Bottom of the lowest band, from local energies, in an orthorhombic lattice with space group Pna2₁

A particle in the infinite continuum has H = −∇² + V, where

V = −0.4 C₁ + 0.5 C₂ − 0.5 C₃ − 0.5 C₄
C₁ = cos x cos y
C₂ = sin y sin z
C₃ = sin y cos z
C₄ = sin x cos y sin z

The coordinates are the phases bᵢ·r of the cell's reciprocal basis, so ∇² = ∂x² + 0.75∂y² + 1.25∂z², with energies in units of ħ²b₁²/2m. Reciprocal vectors G = (h, j, l) have integer entries, and |G|² = h² + 0.75j² + 1.25l². Bound the least energy E₀, which is measured from V's mean.

Bounds are rounded outwards (lower ones down, upper ones up). Percentages come from the printed numbers.

Term by term V ≥ −(0.4×1 + 0.5×1 + 0.5×1 + 0.5×1) = −1.9, and subdividing the cell proves V ≥ v = −0.903. To improve on E₀ ≥ −0.903, write H = (∇ + ∇S)†·(∇ + ∇S) + ε, with S real and periodic. Here ε = V + ∇²S − |∇S|² is the local energy of exp(−S). The first term is nonnegative and annihilates exp(−S), so min ε ≤ E₀ ≤ max ε (Barta).

Build S from C₁, C₂, C₃ and C₄. Each symmetrized wave C below has −∇²C = tC, so its coefficient in ∇Cᵢ·∇Cⱼ is that in CᵢCⱼ times (tᵢ + tⱼ − t)/2.

wave | t | size at most
C₁ | 1.75 | 1
C₂ | 2 | 1
C₃ | 2 | 1
C₄ | 3 | 1
C₅ = cos 2y | 3 | 1
C₆ = cos 2x | 4 | 1
C₇ = sin x sin 2y | 4 | 1
C₈ = cos 2z | 5 | 1
C₉ = sin 2z | 5 | 1
C₁₀ = sin 2x sin z | 5.25 | 1
C₁₁ = cos x sin 2y sin z | 5.25 | 1
C₁₂ = cos x sin 2y cos z | 5.25 | 1
C₁₃ = cos 2x cos 2y | 7 | 1
C₁₄ = cos 2y cos 2z | 8 | 1
C₁₅ = cos 2y sin 2z | 8 | 1
C₁₆ = sin 2x cos 2y sin z | 8.25 | 1
C₁₇ = cos 2x cos 2z | 9 | 1
C₁₈ = sin x sin 2y cos 2z | 9 | 1
C₁₉ = sin x sin 2y sin 2z | 9 | 1
C₂₀ = cos 2x cos 2y cos 2z | 12 | 1

C₁² = 1/4 + (1/4) C₅ + (1/4) C₆ + (1/4) C₁₃, so |∇C₁|² = 7/16 + (1/16) C₅ − (1/16) C₆ − (7/16) C₁₃
C₁C₂ = (1/2) C₁₁, so ∇C₁·∇C₂ = −(3/8) C₁₁
C₁C₃ = (1/2) C₁₂, so ∇C₁·∇C₃ = −(3/8) C₁₂
C₁C₄ = (1/4) C₁₀ + (1/4) C₁₆, so ∇C₁·∇C₄ = −(1/16) C₁₀ − (7/16) C₁₆
C₂² = 1/4 − (1/4) C₅ − (1/4) C₈ + (1/4) C₁₄, so |∇C₂|² = 1/2 − (1/8) C₅ + (1/8) C₈ − (1/2) C₁₄
C₂C₃ = (1/4) C₉ − (1/4) C₁₅, so ∇C₂·∇C₃ = −(1/8) C₉ + (1/2) C₁₅
C₂C₄ = (1/4) C₇ − (1/4) C₁₈, so ∇C₂·∇C₄ = (1/8) C₇ + (1/2) C₁₈
C₃² = 1/4 − (1/4) C₅ + (1/4) C₈ − (1/4) C₁₄, so |∇C₃|² = 1/2 − (1/8) C₅ − (1/8) C₈ + (1/2) C₁₄
C₃C₄ = (1/4) C₁₉, so ∇C₃·∇C₄ = −(1/2) C₁₉
C₄² = 1/8 + (1/8) C₅ − (1/8) C₆ − (1/8) C₈ − (1/8) C₁₃ − (1/8) C₁₄ + (1/8) C₁₇ + (1/8) C₂₀, so |∇C₄|² = 3/8 + (3/16) C₅ − (1/8) C₆ − (1/16) C₈ + (1/16) C₁₃ + (1/8) C₁₄ − (3/16) C₁₇ − (3/8) C₂₀

For S = s₁C₁ + s₂C₂ + s₃C₃ + s₄C₄, ε has mean −0.4375 s₁² − 0.5 s₂² − 0.5 s₃² − 0.375 s₄², and its terms include C₁ times −0.4 − 1.75 s₁, C₂ times 0.5 − 2 s₂, C₃ times −0.5 − 2 s₃ and C₄ times −0.5 − 3 s₄.

The coefficients −8/35, 0.25, −0.25 and −1/6 would make ∇²S cancel V. Tuned for a term-by-term estimate, S = −0.23 C₁ + 0.25 C₂ − 0.25 C₃ − 0.16 C₄ gives
ε = −0.09524375 + 0.0025 C₁ − 0.02 C₄ + 0.00751875 C₅ + 0.00650625 C₆ + 0.01 C₇ + 0.0016 C₈ − 0.015625 C₉ + 0.0046 C₁₀ − 0.043125 C₁₁ + 0.043125 C₁₂ + 0.02154375 C₁₃ − 0.0032 C₁₄ + 0.0625 C₁₅ + 0.0322 C₁₆ + 0.0048 C₁₇ + 0.04 C₁₈ + 0.04 C₁₉ + 0.0096 C₂₀.
The waves add up to at most 0.36845 in size, so E₀ ≥ −0.4637.

Tuned for the true minimum, S = −0.19 C₁ + 0.22 C₂ − 0.21 C₃ − 0.15 C₄ gives
ε = −0.07048125 − 0.0675 C₁ + 0.06 C₂ − 0.08 C₃ − 0.05 C₄ + 0.0050875 C₅ + 0.00506875 C₆ + 0.00825 C₇ + 0.00086875 C₈ − 0.01155 C₉ + 0.0035625 C₁₀ − 0.03135 C₁₁ + 0.029925 C₁₂ + 0.0143875 C₁₃ − 0.0006625 C₁₄ + 0.0462 C₁₅ + 0.0249375 C₁₆ + 0.00421875 C₁₇ + 0.033 C₁₈ + 0.0315 C₁₉ + 0.0084375 C₂₀.
At (0, π/2, 0), ε ≈ −0.1676, and subdivision proves −0.1823 ≤ ε ≤ 0.125 everywhere.

Since min ε is concave in S, it can be maximized numerically, and then proved by subdivision. The listed waves join S in order of their terms' sizes in the last ε above. The shortfall is measured from the upper end of −0.09302 ≤ E₀ ≤ −0.09301, which Ritz's method and a Schur complement give in 497 fully symmetric functions (the ground state is positive, so it has that symmetry).

waves in S | rounded coefficients of C₁, C₂, C₃, C₄ | E₀ ≥ | relative shortfall | time
C₁, C₂, C₃ and C₄ | −0.19, 0.22, −0.21, −0.15 | −0.1765 | 90% | 86 ms
+ C₁₅, C₁₈ | −0.20, 0.23, −0.22, −0.16 | −0.1536 | 65% | 0.3 s
+ C₁₁, C₁₂, C₁₉ | −0.20, 0.24, −0.24, −0.16 | −0.1325 | 42% | 0.4 s
+ C₇, C₉, C₁₃, C₁₆, C₂₀ | −0.21, 0.24, −0.24, −0.16 | −0.1111 | 19% | 1.3 s
+ C₅, C₆, C₈, C₁₀, C₁₄, C₁₇ | −0.22, 0.24, −0.24, −0.16 | −0.1025 | 10% | 4.8 s
+ 20 more from the previous row's ε | −0.22, 0.25, −0.25, −0.16 | −0.0964 | 3.6% | 1.2 s

The dual of the first row minimizes the energy over densities subject only to the uncertainty relation ⟨−∇²⟩ ≥ (49/64) ⟨C₁⟩²/⟨7/16 + (1/16) C₅ − (1/16) C₆ − (7/16) C₁₃⟩ and those for other mixtures of C₁, C₂, C₃ and C₄. These means are uncertified:

mean of | relaxed density | ground state
C₁ | 0.13 | 0.11
C₂ | −0.23 | −0.12
C₃ | 0.23 | 0.12
C₄ | 0.063 | 0.040
−∇² | 0.14 | 0.088

Second-order perturbation theory gives −0.4²×(1/4)/1.75 − 0.5²×(1/4)/2 − 0.5²×(1/4)/2 − 0.5²×(1/8)/3 ≈ −0.09577, which is provably too low, by about 3.0% of |E₀|.